The 4dπ level of KF²⁷⁺ at R = 0.3 bohr

An electron in ℝ³ has H = −½Δ − 19/r_A − 9/r_B in atomic units, with A and B fixed 0.3 apart. In ξ = (r_A+r_B)/0.3 and η = (r_B−r_A)/0.3, 4dπ has axial angular momentum m = 1, one node in ξ and one node in η. We enclose the 4dπ eigenvalue E.

Bounds are rounded outwards (lower ones down, upper ones up). Gaps and percentages come from the printed numbers, unless stated otherwise.

At R = 0 the level is the 4d state of charge 28, at −49/2. 3pπ and 4dπ never cross, so at large R they end at −361/18 (n = 3 on A) and −361/32 (n = 4 on A), 4dπ with parabolic numbers n₁ = 1, n₂ = 1.

With E = −(200/9)p², 2r_Ar_B(H−E) splits into
X = −∂(ξ²−1)∂ + 1/(ξ²−1) + p²(ξ²−1) − 8.4ξ on ξ > 1 and Y = −∂(1−η²)∂ + 1/(1−η²) + p²(1−η²) − 3η on |η| < 1.
Let α be X's second eigenvalue, and β Y's second. Both grow with p, and they cancel at the p of 4dπ. So any p and λ with α ≥ λ ≥ −β prove E ≥ −(200/9)p², and the reverse inequalities prove the reverse.

For a lower bound take p = 1.055 and λ = −6.75, and put ν = 8.4/2p = 840/211 and x = 2.11(ξ−1). Expand in Laguerre functions, f = √x e^(−x/2) Σ cₖLₖ⁽¹⁾(x), whose squared norms go as the binomials C(k+1,1). X is the diagonal 4.22(k+1) − ν(ν−1) − 8.4, plus D†D with D = x d/dx + x/2 − 629/211, minus 1.055/(x+4.22). D†D is a sum of squares that link neighbouring k. The last term is −1/4 plus more squares, since f²x/(x+4.22) is the minimum of (f−d)² + xd²/4.22 over a second series d with coefficients dₖ. Dropping the squares that reach k ≥ 3 can only lower X + 6.75. It leaves a diagonal tail ≥ 3.11 and this form, exact in the proof and rounded here:
−9.548c₀² − 10.66c₁² − 3.323c₂² + (2.481c₀ + 2c₁)² + 2(1.481c₁ + 3c₂)² + 0.25(c₀ − d₀)² + 0.5(c₁ − d₁)² + 0.75(c₂ − d₂)² + 0.1185(d₀ − d₁)² + 0.3555(d₁ − d₂)².
Gaussian elimination, here and below on the exact form, gives the pivots 0.368 (d₀), −3.31 (c₀), 0.938 (d₁), 5.26 (c₁), 0.960 (d₂), 0.274 (c₂). Each negative one counts an eigenvalue under λ, and with one negative pivot, α ≥ −6.75.

On series Σ (2l+1)uₗPₗ⁽¹⁾(η) of associated Legendre functions, Y − 6.75 has the form Σ C(l+1,2)[(2l+1)(l²+l−9.75)uₗ² + 3(l+2)(uₗ−uₗ₊₁)² + 1.113025(l+2)(l+3)(uₗ−uₗ₊₂)²/(2l+3)]. Dropping the squares that reach l ≥ 6 leaves a tail ≥ 32.25 and this symmetric 5×5 band matrix:
l | diagonal | to l+1 | to l+2 | pivot
1 | −11.58 | −9 | −2.671 | −11.6
2 | −1.710 | −36 | −9.540 | 5.29
3 | 245.4 | −90 | −22.26 | 28.3
4 | 1202 | −180 | – | 378
5 | 3544 | – | – | 3289
With one negative pivot, β ≥ 6.75 and E ≥ −(200/9)(1.055)² ≥ −24.74.

For an upper bound keep every square, but set the coefficients with k ≥ 3 or l ≥ 6 to zero, which can only raise α and β. At p = 1.05, λ = −6.77 and ν = 4, X + 6.77 gives
−9.68c₀² − 10.96c₁² − 3.84c₂² + (2.5c₀ + 2c₁)² + 2(1.5c₁ + 3c₂)² + 3(0.5c₂)² + 0.25(c₀ − d₀)² + 0.5(c₁ − d₁)² + 0.75(c₂ − d₂)² + 0.1190(d₀ − d₁)² + 0.3571(d₁ − d₂)² + 0.7143d₂²,
with pivots 0.369 (d₀), −3.35 (c₀), 0.940 (d₁), 5.09 (c₁), 1.67 (d₂), −0.306 (c₂), so α < −6.77. Y − 6.77 gives Σ C(l+1,2)[(2l+1)(l²+l−9.77)uₗ² + 3(l+2)(uₗ−uₗ₊₁)² + 1.1025(l+2)(l+3)(uₗ−uₗ₊₂)²/(2l+3)]:
l | diagonal | to l+1 | to l+2 | pivot
1 | −11.66 | −9 | −2.646 | −11.7
2 | −2.1 | −36 | −9.45 | 4.84
3 | 244.4 | −90 | −22.05 | 6.92
4 | 1242 | −180 | – | −2305
5 | 3926 | – | – | 4055
With 2 negative pivots, β < 6.77 and E < −24.50.

Keeping N Laguerre and L Legendre terms, and tuning p, gives these bounds on E. The spreads are the distances between the two bounds on α, and on β, at the true p.
N | L | α spread | β spread | lower | upper | gap/(−E) | time
0 | 0 | – | – | −45.1 | none | – | 6 ms
3 | 3 | 0.05 | 0.7 | −26.2 | −24.5 | 6.9% | 9 ms
3 | 5 | 0.05 | 0.0009 | −24.68 | −24.57 | 0.45% | 6 ms
4 | 5 | 0.0007 | 0.0009 | −24.6492 | −24.6460 | 0.013% | 7 ms
5 | 7 | 4×10⁻⁵ | 1×10⁻⁷ | −24.646955 | −24.646877 | 0.00032% | 8 ms
6 | 7 | 4×10⁻⁶ | 1×10⁻⁷ | −24.6469282 | −24.6469204 | 3.2×10⁻⁵% | 7 ms
8 | 7 | 8×10⁻⁸ | 1×10⁻⁷ | −24.64692513 | −24.64692472 | 1.7×10⁻⁶% | 8 ms
The first row, with no squares, solves 8p + 4.2/p − 17.64/p² = 5.65. With long cuts but one whole group of squares omitted, the bound is −33.6 without D†D (36% too low), −32.2 without 3(1−η) (31% too low), −26.2 without p²(1−η²) (6.3% too low) and −24.85 without the differences of the dₖ (0.82% too low).

Uncertified, the eigenfunctions of X and Y for 4dπ have ⟨ξ⟩ = 2.862, ⟨ξ²⟩ = 11.42, ⟨η⟩ = −0.067 and ⟨η²⟩ = 0.392. So ⟨1/r_A⟩ = (20/3)(2.862 − 0.067)/(11.42 − 0.392) = 1.69, ⟨1/r_B⟩ = (20/3)(2.862 + 0.067)/(11.42 − 0.392) = 1.77. Their unrounded values give ⟨−½Δ⟩ = 23.4 and, by the virial theorem, dE/dR = 4.1.

Changing the number of ξ nodes from 1, cuts that reach a gap of 0.01% before rounding give:
level | ξ, η nodes | p | N | L | E
3dπ | 0, 1 | 1.4 | 3 | 6 | [−44.378, −44.376]
4dπ | 1, 1 | 1.1 | 4 | 6 | [−24.648, −24.646]
5dπ | 2, 1 | 0.84 | 6 | 5 | [−15.713, −15.712]
6dπ | 3, 1 | 0.70 | 11 | 5 | [−10.895, −10.894]
7dπ | 4, 1 | 0.60 | 18 | 5 | [−7.9991, −7.9989]
Written as −784/(2(n−δ)²), their midpoints have the quantum defects δ ≈ 0.028, 0.012, 0.005, 0.002 and −0.0004.